Which solvable potential comes closest to a harmonic trap with a soft Coulomb centre?

In the continuum in three dimensions, H = −½∇² + V(r) (ħ = 1, unit mass), with V(r) = r²/2 + 10/√(1 + r²). With n radial nodes, bound the levels (n = 0, ℓ = 0), (n = 0, ℓ = 1), (n = 0, ℓ = 2) and (n = 1, ℓ = 1) by pointwise comparison with solvable potentials. Errors, in brackets, are relative to the kinetic energy.

Bounds are rounded outwards (lower ones down, upper ones up). Errors and the gap come from the printed numbers.

Let U be V plus the centrifugal term. If U − W ≥ c everywhere, min–max puts each level above c plus W's level, and U − W ≤ c puts it below. Each c is proved in interval arithmetic, for rounded parameters. Only some of the forms tried are listed. On each side the last is the best, leaving aside any that barely improves on a simpler one. Errors are measured from the middle of the node count's interval.

For n = 0, ℓ = 0, U = r²/2 + 10/√(1 + r²), and a validated node count gives 7.2280 < E < 7.2281, with a kinetic energy near 0.390.
- The Morse form, W = ½[α²b²(e^(−2α(r − s)) − 2e^(−α(r − s)))], has the level ½[−α²(b − n − ½)²] if b > n + ½, on the whole line, which only lowers it. With α = 0.043, s = 1.88 and b = 734: W = 498.079922[e^(−0.086(r − 1.88)) − 2e^(−0.043(r − 1.88))] and U − W ≥ 504.5387, tightest at r ≈ 0, 2.0 and 6.9. Adding ½[−(0.043·733.5)²] ≈ −497.4016 gives E ≥ 7.137 (23%).
- The pseudoharmonic form, W = ½[s(s − 1)/r² + b²r²], has the level ½[b(4n + 2s + 1)]. With s = 4.2 and b = 1: W = 6.72/r² + 0.5r² and U − W ≤ 2.7965, tightest at r ≈ 1.9. Adding ½[1·9.4] ≈ 4.7000 gives E ≤ 7.497 (69%).
- The trigonometric Rosen–Morse form, W = ½[s(s − 1)α²/sin²(αr) − bα cot(αr)], has the level ½[−b²/(2n + 2s)² + α²(n + s)²] inside a wall at π/α. With α = 0.69, s = 3.3 and b = 2.98: W = 1.8067995/sin²(0.69r) − 1.0281 cot(0.69r) and U − W ≤ 4.8389, tightest at r ≈ 1.5 and 2.7. Adding ½[2.277² − (2.98/6.6)²] ≈ 2.4904 gives E ≤ 7.330 (26%).
The gap is 49%. This is how far the two best curves lie from U:
r | 0.84 | 1.4 | 2 | 2.6 | 3.2
probability inside r | 2% | 15% | 52% | 86% | 98%
Morse, below | 0.509 | 0.117 | 0.0002 | 0.048 | 0.127
trigonometric Rosen–Morse, above | 1.282 | 0.006 | 0.042 | 0.002 | 0.294

For n = 0, ℓ = 1, U = r²/2 + 10/√(1 + r²) + 1/r², and a validated node count gives 7.5454 < E < 7.5455, with a kinetic energy near 0.708.
- Oscillator, with s = 2 and b = 0.531: W = 1/r² + 0.1409805r² and U − W ≥ 5.8755, tightest at r ≈ 2.2. Adding ½[0.531·5] ≈ 1.3275 gives E ≥ 7.203 (48%).
- Morse, with α = 0.22, s = 2.02 and b = 33.8: W = 27.647048[e^(−0.44(r − 2.02)) − 2e^(−0.22(r − 2.02))] and U − W ≥ 34.3573, tightest at r ≈ 1.5. Adding ½[−(0.22·33.3)²] ≈ −26.8351 gives E ≥ 7.522 (3.3%).
- Pseudoharmonic, with s = 4.59 and b = 1: W = 8.23905/r² + 0.5r² and U − W ≤ 2.6626, tightest at r ≈ 2.0. Adding ½[1·10.18] ≈ 5.0900 gives E ≤ 7.753 (29%).
- Trigonometric Rosen–Morse, with α = 0.64, s = 3.94 and b = 4.5: W = 2.37232128/sin²(0.64r) − 1.44 cot(0.64r) and U − W ≤ 4.5959, tightest at r ≈ 1.6 and 2.7. Adding ½[2.5216² − (4.5/7.88)²] ≈ 3.0162 gives E ≤ 7.613 (9.5%).

For n = 0, ℓ = 2, U = r²/2 + 10/√(1 + r²) + 3/r², and a validated node count gives 8.0478 < E < 8.0479, with a kinetic energy near 1.13.
- Oscillator, with s = 3 and b = 0.64: W = 3/r² + 0.2048r² and U − W ≥ 5.545, tightest at r ≈ 2.4. Adding ½[0.64·7] ≈ 2.240 gives E ≥ 7.78 (24%).
- Morse, with α = 0.28, s = 2.17 and b = 22.1: W = 19.145672[e^(−0.56(r − 2.17)) − 2e^(−0.28(r − 2.17))] and U − W ≥ 26.3108, tightest at r ≈ 2.8. Adding ½[−(0.28·21.6)²] ≈ −18.2892 gives E ≥ 8.021 (2.4%).
- Pseudoharmonic, with s = 5.25 and b = 1: W = 11.15625/r² + 0.5r² and U − W ≤ 2.454, tightest at r ≈ 2.2. Adding ½[1·11.5] ≈ 5.750 gives E ≤ 8.21 (14%).
- Trigonometric Rosen–Morse, with α = 0.58, s = 4.9 and b = 7.29: W = 3.214302/sin²(0.58r) − 2.1141 cot(0.58r) and U − W ≤ 4.3314, tightest at r ≈ 1.8 and 2.9. Adding ½[2.842² − (7.29/9.8)²] ≈ 3.7618 gives E ≤ 8.094 (4.1%).

For n = 1, ℓ = 1, U = r²/2 + 10/√(1 + r²) + 1/r², and a validated node count gives 9.1996 < E < 9.1997, with a kinetic energy near 1.64.
- Oscillator, with s = 2 and b = 0.702: W = 1/r² + 0.246402r² and U − W ≥ 5.298, tightest at r ≈ 2.5. Adding ½[0.702·9] ≈ 3.159 gives E ≥ 8.45 (46%).
- Morse, with α = 0.22, s = 2.02 and b = 34.8: W = 29.307168[e^(−0.44(r − 2.02)) − 2e^(−0.22(r − 2.02))] and U − W ≥ 35.9751, tightest at r ≈ 1.3 and 3.1. Adding ½[−(0.22·33.3)²] ≈ −26.83514 gives E ≥ 9.139 (3.7%).
- Pseudoharmonic, with s = 4.63 and b = 1: W = 8.40345/r² + 0.5r² and U − W ≤ 2.623, tightest at r ≈ 2.0. Adding ½[1·14.26] ≈ 7.130 gives E ≤ 9.76 (34%).
- Trigonometric Rosen–Morse, with α = 0.59, s = 3.97 and b = 6.58: W = 2.052206145/sin²(0.59r) − 1.9411 cot(0.59r) and U − W ≤ 5.298, tightest at r ≈ 1.4 and 3.3. Adding ½[2.9323² − (6.58/9.94)²] ≈ 4.080 gives E ≤ 9.38 (11%).

By these comparisons, the step from (n = 0, ℓ = 2) up to (n = 1, ℓ = 1) is between 1.04 and 1.36, which proves their order.